Anticommuting sets for a cluster–Ising model on an infinite two-leg ladder

Each site has a spin ½ with Pauli matrices X, Y, Z, and a string is a product of these. H is the sum of h over all shifts of the site numbers by multiples of 2. Enclose the ground-state energy per cell, e₀, for
  (a) h = −3Z₁X₃Z₄Z₅ − 2Z₂Z₃X₄Z₆ + 4Y₁Y₂ + Y₁Y₃ + 3Y₂Y₄
  (b) h = −Z₁X₃Z₄Z₅ − Z₂Z₃X₄Z₆ − 2X₁X₂ − 2X₁X₃ − 2X₂X₄
  (c) h = −2Z₁X₃Z₄Z₅ − 2Z₂Z₃X₄Z₆ + Y₁Y₂ + Y₁Y₃ + Y₂Y₄

Bounds are rounded outwards (lower ones down, upper ones up). Percentages come from the rounded numbers as printed.

(a) Giving each term its own lowest eigenvalue, e₀ ≥ −13. After averaging the state over shifts, a string and its shifts have the same mean. These terms anticommute:
  Z₁X₃Z₄Z₅ with Y₁Y₂, Y₂Y₄, Y₄Y₆, Y₅Y₆, Y₅Y₇
  Z₂Z₃X₄Z₆ with Y₁Y₂, Y₁Y₃, Y₃Y₅, Y₅Y₆, Y₆Y₈
  Y₁Y₃ with Z₃X₅Z₆Z₇
  Y₂Y₄ with Z₄Z₅X₆Z₈
A sum Σ aP of mutually anticommuting strings squares to Σ a², so it is at least −√(Σ a²). Splitting the terms into such groups,
  4Y₁Y₂ − 3Z₁X₃Z₄Z₅ ≥ −√(16 + 9) = −5
  3Y₂Y₄ − 2Z₄Z₅X₆Z₈ ≥ −√(9 + 4) = −√13
  Y₁Y₃ ≥ −1
and e₀ ≥ −6 − √13 ≥ −9.6056.

Putting a = ⟨P⟩ gives Σ⟨P⟩² ≤ 1 on any such set. These inequalities can be added with weights, even where the sets overlap. The weighted sets
  2 × {Z₁X₃Z₄Z₅, Y₁Y₂}
  3 × {Z₁X₃Z₄Z₅, Y₂Y₄}
  2 × {Z₂Z₃X₄Z₆, Y₁Y₂}
  1 × {Z₂Z₃X₄Z₆, Y₁Y₃}
add up to 5⟨Z₁X₃Z₄Z₅⟩² + 3⟨Z₂Z₃X₄Z₆⟩² + 4⟨Y₁Y₂⟩² + ⟨Y₁Y₃⟩² + 3⟨Y₂Y₄⟩² ≤ 8. By Cauchy–Schwarz, with each squared coupling divided by its coefficient in that sum,
  ⟨h⟩² ≤ 8·(9/5 + 4/3 + 16/4 + 1 + 9/3) = 1336/15,
so e₀ ≥ −9.4376.

For an upper bound, start from the uniform mixture with Y₁Y₂ = Y₁Y₃ = Y₃Y₄ = Y₃Y₅ = −1, repeated every four sites. With c = cos θ and s = sin θ, U = exp(iθG/2) has U†PU = cP + i·sPG if P anticommutes with G. Apply U, with all its repeats, in turn for
  G = Z₁X₃Z₄X₅Y₇, c₁ = 40/41, s₁ = 9/41
  G = Z₃X₅Z₆X₇Y₉, c₂ = 40/41, s₂ = 9/41
Only products of the fixed strings have nonzero means in the starting state, so ⟨Z₁X₃Z₄Z₅⟩ = s₁c₂ = 360/1681, ⟨Z₂Z₃X₄Z₆⟩ = ⟨Z₄Z₅X₆Z₈⟩ = 0, ⟨Y₁Y₂⟩ = −c₁² = −1600/1681, ⟨Y₁Y₃⟩ = ⟨Y₂Y₄⟩ = ⟨Y₃Y₅⟩ = ⟨Y₄Y₆⟩ = −c₁c₂ = −1600/1681, ⟨Z₃X₅Z₆Z₇⟩ = c₁s₂ = 360/1681, ⟨Y₃Y₄⟩ = −c₂² = −1600/1681. The terms of h and of its shift by 2 give e₀ ≤ [−3·(360/1681) + 4·(−1600/1681) − 1600/1681 + 3·(−1600/1681) − 3·(360/1681) + 4·(−1600/1681) − 1600/1681 + 3·(−1600/1681)]/2 ≤ −8.2569.

Hence −9.4376 ≤ e₀ ≤ −8.2569, a gap of 14% of the trial energy's depth below the spectrum's mean (at 0). A ring of 12 sites gives −8.415 (uncertified).

(b) Term by term, e₀ ≥ −8. These terms anticommute:
  Z₁X₃Z₄Z₅ with X₁X₂, X₁X₃, X₂X₄, X₃X₄, X₃X₅, X₄X₆, X₅X₆, X₅X₇
  Z₂Z₃X₄Z₆ with X₁X₂, X₁X₃, X₂X₄, X₃X₄, X₃X₅, X₄X₆, X₅X₆, X₆X₈
  X₁X₃ with Z₃X₅Z₆Z₇
  X₂X₄ with Z₄Z₅X₆Z₈
Grouping the terms,
  −2X₁X₃ − Z₁X₃Z₄Z₅ ≥ −√(4 + 1) = −√5
  −2X₂X₄ − Z₂Z₃X₄Z₆ ≥ −√(4 + 1) = −√5
  −2X₁X₂ ≥ −2
and e₀ ≥ −2 − 2√5 ≥ −6.4722.

The weighted sets
  2 × {Z₁X₃Z₄Z₅, X₁X₂}
  1 × {Z₁X₃Z₄Z₅, X₁X₃}
  1 × {Z₂Z₃X₄Z₆, X₁X₃}
  2 × {Z₂Z₃X₄Z₆, X₂X₄}
add up to 3⟨Z₁X₃Z₄Z₅⟩² + 3⟨Z₂Z₃X₄Z₆⟩² + 2⟨X₁X₂⟩² + 2⟨X₁X₃⟩² + 2⟨X₂X₄⟩² ≤ 6. By Cauchy–Schwarz,
  ⟨h⟩² ≤ 6·(1/3 + 1/3 + 4/2 + 4/2 + 4/2) = 40,
so e₀ ≥ −2√10 ≥ −6.3246.

For an upper bound, take these blocks side by side (unnormalized, with Z = 1 on ↑), repeated every two sites:
  |↑⟩ + |↓⟩ on site 1, with ⟨X₁⟩ = 1, ⟨Z₁⟩ = 0
  |↑⟩ + |↓⟩ on site 2, with ⟨X₂⟩ = 1, ⟨Z₂⟩ = 0
A term's mean is the product of its parts' means in the blocks. This gives ⟨h⟩ = −2 − 2 − 2 = −6.

Hence −6.3246 ≤ e₀ ≤ −6, a gap of 5.4% of the trial energy's depth below the spectrum's mean (at 0). A ring of 12 sites gives −6.057.

(c) Term by term, e₀ ≥ −7. These terms anticommute:
  Z₁X₃Z₄Z₅ with Y₁Y₂, Y₂Y₄, Y₄Y₆, Y₅Y₆, Y₅Y₇
  Z₂Z₃X₄Z₆ with Y₁Y₂, Y₁Y₃, Y₃Y₅, Y₅Y₆, Y₆Y₈
  Y₁Y₃ with Z₃X₅Z₆Z₇
  Y₂Y₄ with Z₄Z₅X₆Z₈
Grouping the terms,
  Y₁Y₃ − 2Z₂Z₃X₄Z₆ ≥ −√(1 + 4) = −√5
  Y₂Y₄ − 2Z₁X₃Z₄Z₅ ≥ −√(1 + 4) = −√5
  Y₁Y₂ ≥ −1
and e₀ ≥ −1 − 2√5 ≥ −5.4722.

The weighted sets
  1 × {Z₁X₃Z₄Z₅, Y₁Y₂}
  2 × {Z₁X₃Z₄Z₅, Y₂Y₄}
  1 × {Z₂Z₃X₄Z₆, Y₁Y₂}
  2 × {Z₂Z₃X₄Z₆, Y₁Y₃}
add up to 3⟨Z₁X₃Z₄Z₅⟩² + 3⟨Z₂Z₃X₄Z₆⟩² + 2⟨Y₁Y₂⟩² + 2⟨Y₁Y₃⟩² + 2⟨Y₂Y₄⟩² ≤ 6. By Cauchy–Schwarz,
  ⟨h⟩² ≤ 6·(4/3 + 4/3 + 1/2 + 1/2 + 1/2) = 25,
so e₀ ≥ −5.

For an upper bound, take the uniform mixture with Z₁X₃Z₄Z₅ = Z₂Z₃X₄Z₆ = 1, repeated every two sites. Only products of the fixed strings have nonzero means, so ⟨Y₁Y₂⟩ = ⟨Y₁Y₃⟩ = ⟨Y₂Y₄⟩ = 0. This gives ⟨h⟩ = −2 − 2 = −4.

Hence −5 ≤ e₀ ≤ −4, a gap of 25% of the trial energy's depth below the spectrum's mean (at 0). A ring of 12 sites gives −4.189.